Spin-3/2 Ising model on the lattice of corner-sharing octahedra, with J₁, h and D

The infinite lattice of corner-sharing octahedra consists of the integer points (x, y, z) with exactly one odd coordinate, with metric R² = x² + y² + z². Each site has a doubled spin S = ±1 or ±3, and H = Σ J SᵢSⱼ + Σ D Sᵢ² − Σ h Sᵢ, counting each pair once, with couplings labelled by symmetry class.

class | R² | example | pairs per site
1 | 2 | (1,0,0) to (0,1,0) | 4

Bound the ground-state energy per site, E₀, for (J₁, h, D) = (3, 44, 6), (5, 91, 10), (1, 2, 1) and (−4, 1, 1).

With spatial averages M = ⟨S⟩, Q = ⟨S²⟩ and C = ⟨SᵢSⱼ⟩, the energy per site is E = 4J₁C₁ − hM + DQ. An inequality that holds in every state of a small cluster can be averaged over all the cluster's symmetry images. That makes it a linear constraint on these moments in any configuration, periodic or not. Below, a, b, c, … are the values on a cluster's sites, in order, and brackets give the classes of their pairs. Each step adds a constraint that the last optimum violates, and minimizes E again. The steps were picked from a wider search, with the final certificate known.

For (3, 44, 6), E = −44M + 6Q + 12C₁. Term by term, E ≥ −234 at the moments (M, Q, C₁) = (3, 1, −9).
On the site a (1,0,0), ⟨(a−2)²⟩ = 4 − 4M + Q ≥ 1, as the sum is odd, so L₁ = 3 − 4M + Q ≥ 0. It was −8 at the last optimum; now linear programming gives E ≥ −186 at (3, 9, −9).
On (1,0,0), (0,1,0) [in class 1], (a+b−3)² ≥ 1 gives L₂ = 4 − 6M + Q + C₁ ≥ 0. It was −14; now E ≥ −250/3 at (2/3, 9, −9).
On the sites of L₂, (a+b−1)² ≥ 1 gives L₃ = −2M + Q + C₁ ≥ 0. It was −4/3; now E ≥ −74 at (1, 9, −7).
On the sites of L₂, −3a − 3b + ab ≥ −9 in all 4² states, so L₄ = 9 − 6M + C₁ ≥ 0. It was −4; now E ≥ −54 at (0, 9, −9).
On the equilateral triangle a (1,0,0), b (0,1,0), c (0,0,1) [all pairs in class 1], (a+b+c−4)² ≥ 1 gives L₅ = 5 − 8M + Q + 2C₁ ≥ 0. It was −4; now E ≥ −98/3 at (−2/3, 23/3, −9).
On the sites of L₅, (a+b+c−2)² ≥ 1 gives L₆ = 1 − 4M + Q + 2C₁ ≥ 0. It was −20/3; now E ≥ −26 at (1, 1, 1).
The certificate is E + 26 = 5L₅ + L₆, in which no term is negative. From above, a search of periodic cells suggests S = −3 where x ≡ 1 mod 2; otherwise S = +3 (3-site cell). Per cell SᵢSⱼ sums to −36 over 12 pairs, and the moments are (1, 9, −3), so E₀ = −26.
Relative to the ordering energy (a uniformly random configuration’s energy minus this one’s), 30 + 26 = 56, the gap went 371%, 286%, 102%, 86%, 50%, 12%, 0, and dropping one constraint reopens it to 18% (L₅) or 12% (L₆).

For (5, 91, 10), E = −91M + 10Q + 20C₁. With L₁ to L₆, E ≥ −72 at (2, 5, 3).
On the sites of L₅, (a+b+c−6)² ≥ 1 gives L₇ = 35 − 36M + 3Q + 6C₁ ≥ 0. It was −4; now E ≥ −205/3 at (5/3, 11/3, 7/3).
The certificate is E + 205/3 = (29/4)L₅ + (11/12)L₇. Take S = +3 where z ≡ 1 mod 2; otherwise S = +1 (3-site cell). Per cell SᵢSⱼ sums to 28 over 12 pairs, which matches the optimum, so E₀ = −205/3.
Relative to the ordering energy, 50 + 205/3 = 355/3, the gap went 3.1%, 0, and dropping one constraint reopens it to 8.2% (L₅) or 3.1% (L₇). For general couplings the multipliers are D − 2J₁ on L₁, (16J₁ − h + 4D)/4 on L₅ and (h − 8J₁ − 4D)/12 on L₇. Varying h alone, the proof holds for 80 ≤ h ≤ 120. Below 80 the structure is beaten by S = −3 where x ≡ 1 mod 2; otherwise S = +3 (3-site cell), with moments (1, 9, −3).

For (1, 2, 1), E = −2M + Q + 4C₁. With L₁ to L₇, E ≥ −25 at (−3, 5, −9).
On the sites of L₅, (a+b+c)² ≥ 1 gives L₈ = −1 + 3Q + 6C₁ ≥ 0. It was −40; now E ≥ −9 at (1/3, 9, −13/3).
On the sites of L₅, ab + ac + bc ≥ −9 in all 4³ states, so L₉ = 3 + C₁ ≥ 0. It was −4/3; now E ≥ −19/3 at (1/3, 19/3, −3).
The certificate is E + 19/3 = (1/2)L₆ + (1/6)L₈ + 2L₉. Take S = −3 at (0,1,0); S = +3 at (0,0,1); otherwise S = +1, with periods (2,0,0), (0,2,0), (0,0,2) (3-site cell). Per cell SᵢSⱼ sums to −36 over 12 pairs, which matches the optimum, so E₀ = −19/3.
Relative to the ordering energy, 5 + 19/3 = 34/3, the gap went 165%, 24%, 0, and dropping one constraint reopens it to 5.9% (L₆), 24% (L₈) or 24% (L₉). For general couplings the multipliers are h/4 on L₆, (4D − h)/12 on L₈ and 4J₁ − 2D on L₉. Varying h alone, the proof holds for 0 ≤ h ≤ 4. Above 4 the structure is beaten by S = −3 where x ≡ 1 mod 2; otherwise S = +3 (3-site cell), with moments (1, 9, −3).

For (−4, 1, 1), E = −M + Q − 16C₁. With L₁ to L₉, E ≥ −144 at (1, 1, 9).
On the sites of L₂, (a−b+1)² ≥ 1 gives L₁₀ = Q − C₁ ≥ 0. It was −8; now E ≥ −138 at (3, 9, 9).
The certificate is E + 138 = L₁₀ + (3 − M) + 15(9 − C₁). Take S = +3 everywhere. Per cell SᵢSⱼ sums to 108 over 12 pairs, which matches the optimum, so E₀ = −138.
Relative to the ordering energy, 5 + 138 = 143, the gap went 4.2%, 0, and dropping one constraint reopens it to 4.2% (L₁₀). As Q = 9 + L₁₀ − (9 − C₁), and Q ≤ 9 always, any configuration within ε of E₀ has 9 − (1/15)ε ≤ Q ≤ 9.

The searches whose results were kept took 0.2 s.